Delsarte–Yudin bounds for 18 quaternionic lines on ℍP² with the Gaussian core exp(−3r²)

N = 18 lines in quaternionic 3-space act as classical particles. Unit vectors x and y have the distance r = √(1 − |⟨x,y⟩|²). The energy E sums exp(−3r²) over all 153 pairs, and E₀ is its minimum.

Bounds are rounded outwards (lower ones down, upper ones up). Gaps come from the printed bounds.

With t = |⟨x,y⟩|², a pair has f(t) = exp(3t − 3). The zonal polynomials of ℍP² are P₁ = (3t − 1)/2, P₂ = (28t² − 21t + 3)/10, P₃ = (30t³ − 36t² + 12t − 1)/5, P₄ = (99t⁴ − 165t³ + 90t² − 18t + 1)/7, … By the addition theorem, each structure factor S_k = 1 + (1/9) Σ_pairs P_k(t) is a sum of squares. For h = Σ c_k P_k,
E = 162 c₀ − 9 h(1) + Σ_pairs (f − h) + 9 Σ_(k≥1) c_k S_k,
so E₀ ≥ 162 c₀ − 9 h(1) if h ≤ f and c₁, c₂, … ≥ 0.

Where should h touch f? The uniform moments are ⟨t^j⟩ = 1/3, 1/7, 1/14, … If S₁ to S_m vanished, a particle's 17 partners would have Σ t^j = 18⟨t^j⟩ − 1 = 5, 11/7, 2/7, … up to j = m. Rule m, the Gauss or Radau quadrature for these sums, puts w partners at each root t of a polynomial. As f's derivatives are nonnegative, its Hermite interpolant there is an h ≤ f. Each has c_k ≥ 0, and proves E₀ ≥ 9 Σ w f. The last column is the rule's own 1 + Σ w P_(m+1)(t), which no real configuration can make negative. All entries are calculated from the unrounded t and w.
m | polynomial | t (w) | f(t) | lower bound | S_(m+1)
1 | 17t − 5 | 5/17 (17) | 0.1203 | 18.408 | −0.28
2 | t(35t − 11) | 0 (1.09), 11/35 (15.91) | 0.04979, 0.1278 | 18.7901 | 1.2
At m = 3, 28t² + 49t − 17 has a root outside (0, 1). Rule 2 has S₄ = 1.3, S₅ = 0.66, S₆ = 1.1, S₇ = 1.0, S₈ = 1.0, and nothing negative up to k = 14, so by duality those degrees add nothing.

For an explicit h of degree 2, round the nodes to 0, 0.3, 0.3 (doubled where h is tangent). Calculated unrounded and shown to 7 decimals, f's divided differences are
order 0: 0.0497871, 0.1224564, 0.1224564
order 1: 0.2422312, 0.3673693
order 2: 0.417127
h = 0.0497871 + 0.2422312t + 0.417127t(t − 0.3)
= 0.0497871 + 0.1170931t + 0.417127t²
= 0.1484077 + 0.2866256 P₁ + 0.1489739 P₂.
Here f − h = t(t − 0.3)² f⁽³⁾(ξ)/6 ≥ 0, h(1) = 0.584007 and E₀ ≥ 18.785.

The best of 1000 numerical descents has, numerically, 11 kinds of site, with t from 0.108 to 0.335. Its verified energy gives 18.7901 ≤ E₀ ≤ 18.8511. Random positions average 24.129, so the correlation energy (the amount that the upper bound saves) is 5.278. Relative to the correlation energy, the gap is 8.4% at degree 1 and 1.2% at 2.

Of the remaining gap of 0.0610, Σ (f − h) supplies 96.2% (all shares are uncertified, and from unrounded values). Here the trial's pairs are assigned to the relaxed optimum's nearest shell in t:
r | partners, relaxed | partners, trial | share of gap
0.828 | 15.9 | 15.67 | 60.4%
1.000 | 1.09 | 1.33 | 35.8%
The S_k supply 3.8%. Forbidding P_k at degree 2 adds the last column to the relative gap. A 0 means zero within the solvers' tolerance.
k | c_k | relaxed S_k | trial S_k | share of gap | loss
1 | 0.290 | 0 | 1.9×10⁻⁸ | under 0.1% | 212%
2 | 0.154 | 0 | 0.0017 | 3.8% | 7.2%

No slack term can exceed the gap, so a ground state has every r ≥ 0.55 (by interval bounds on the last f − h; the trial's least is 0.815) and S₁ ≤ 0.0610/(9c₁) ≤ 0.024.